Two-photon Rabi model with a Kerr term: lowest level of a sector

A doublet (σz = ±1, σ₊ = σ₋† = |↑⟩⟨↓|) couples to an untruncated oscillator a. In units of a's quantum,
H = a†a + 2.5σz + 0.1a†²a² + 0.3(a² + a†²)(σ₊ + σ₋).
Enclose the lowest energy E among the states that H connects to |0,↓⟩ (no quanta).

Bounds are rounded outwards (lower ones down, upper ones up). Gaps, misses and percentage errors come from the printed numbers.

a²σ₊ annihilates |0,↓⟩, and a†²σ₊ and a†²σ₋ alternately generate |0,↓⟩, |2,↑⟩, |4,↓⟩, |6,↑⟩, |8,↓⟩, …. In this chain d(n) = ⟨n|H|n⟩ and β(n) = ⟨n−1|H|n⟩², counting sites from 0.
|4j,↓⟩: d(2j) = 4j − 2.5 + 0.1(4j)(4j−1) = 1.6j² + 3.6j − 2.5, β(2j) = 0.09(4j)(4j−1).
|4j+2,↑⟩: d(2j+1) = (4j+2) + 2.5 + 0.1(4j+2)(4j+1) = 1.6j² + 5.2j + 4.7, β(2j+1) = 0.09(4j+2)(4j+1).
Thus d = −2.5, 4.7, 2.7, 11.5, 11.1, 21.5, 22.7, 34.7, … and β = 0, 0.18, 1.08, 2.7, 5.04, 8.1, 11.88, 16.38, ….

For any weight q > 0, a link can lower the energy by at most qψ(n)² + (β/q)ψ(n−1)², by a completed square. So H ≥ diag R, with R(n) = d(n) − q(n) − β(n+1)/q(n+1) and q(0) = 0. The weights q(2j) = 4j and q(2j+1) = 2(4j+2) give
R(2j) = 1.6j² + 3.6j − 2.5 − 4j − 0.045(4j+1) = 1.6j² − 0.58j − 2.545,
R(2j+1) = 1.6j² + 5.2j + 4.7 − 2(4j+2) − 0.09(4j+3) = 1.6j² − 3.16j + 0.43.
So R = −2.545, 0.43, −1.525, −1.13, 2.695, … and E ≥ R(0) = −2.545.

Now keep sites 0 to 3 exact. For the tail, q(2j) = 1.2(4j) and q(2j+1) = 1.2(4j+2) give
R(2j) = 1.6j² + 3.6j − 2.5 − 1.2(4j) − 0.075(4j+1) = 1.6j² − 1.5j − 2.575,
R(2j+1) = 1.6j² + 5.2j + 4.7 − 1.2(4j+2) − 0.075(4j+3) = 1.6j² + 0.1j + 2.075.
Beyond site 3, R(n) ≥ R(4) = 0.825 ≥ x = −2.5258, so there the pivots of H − x, eliminated inwards by p(n) = d(n) − x − β(n+1)/p(n+1), are at least q(n). From q(4) = 9.6, rounding down:
p(3): 14.0258 − 5.04/9.6 → 13.5008
p(2): 5.2258 − 2.7/13.5008 → 5.0258
p(1): 7.2258 − 1.08/5.0258 → 7.0109
p(0): 0.0258 − 0.18/7.0109 → 0.0001
All are positive, so E ≥ −2.5258. The state ψ = (100, −6, 1) has Σψ² = 10037 and Σdψ² = −25000 + 169.2 + 2.7 = −24828.1, and the links subtract 2(600√0.18 + 6√1.08) ≥ 521.5, so ⟨H⟩ ≤ (−24828.1 − 521.5)/10037 ≤ −2.5256.

The coupling lowers the level by S = d(0) − E ≈ 0.0257. Each row is a separate certificate, whose pivots keep more digits than the worked ones.
last site kept | lower (pivots) | upper (chain cut there) | gap/S | time
1 | −2.52572 | −2.52491 | 0.032 | 3 ms
2 | −2.525704 | −2.525644 | 0.0023 | 3 ms
3 | −2.5256748 | −2.5256735 | 5.1e-5 | 4 ms
4 | −2.525674441 | −2.525674397 | 1.7e-6 | 4 ms

The bound −2.545 misses by 75% of S, of which 57% is ⟨R⟩ − R(0) and 43% the dropped squares. Uncertified, ⟨a†a⟩ ≈ 0.00793 and ⟨σz⟩ ≈ −0.993.

Second-order perturbation theory about site 0 gives −2.5 − 0.18/7.2 ≈ −2.525000, which is too high by 2.6% of S. Fourth order adds (0.18/7.2²)(0.18/7.2 − 1.08/5.2) ≈ −0.000634, and the sum, −2.525634, is too high by 0.16% of S. Without the odd links (rotating-wave approximation) the lowest level is the unpaired |0,↓⟩, at −2.5, which is too high by 100% of S.

With the couplings scaled by λ, new round weights, and the miss and S taken from each row's upper bound:
λ | bound from the least R | E | its miss/S
0.25 | −2.50375 | [−2.50157, −2.50156] | 140%
0.5 | −2.51125 | [−2.50630, −2.50629] | 79%
1.5 | −2.6350 | [−2.5600, −2.5599] | 125%
2 | −2.725 | [−2.614, −2.613] | 99%
3 | −3.560 | [−2.865, −2.864] | 191%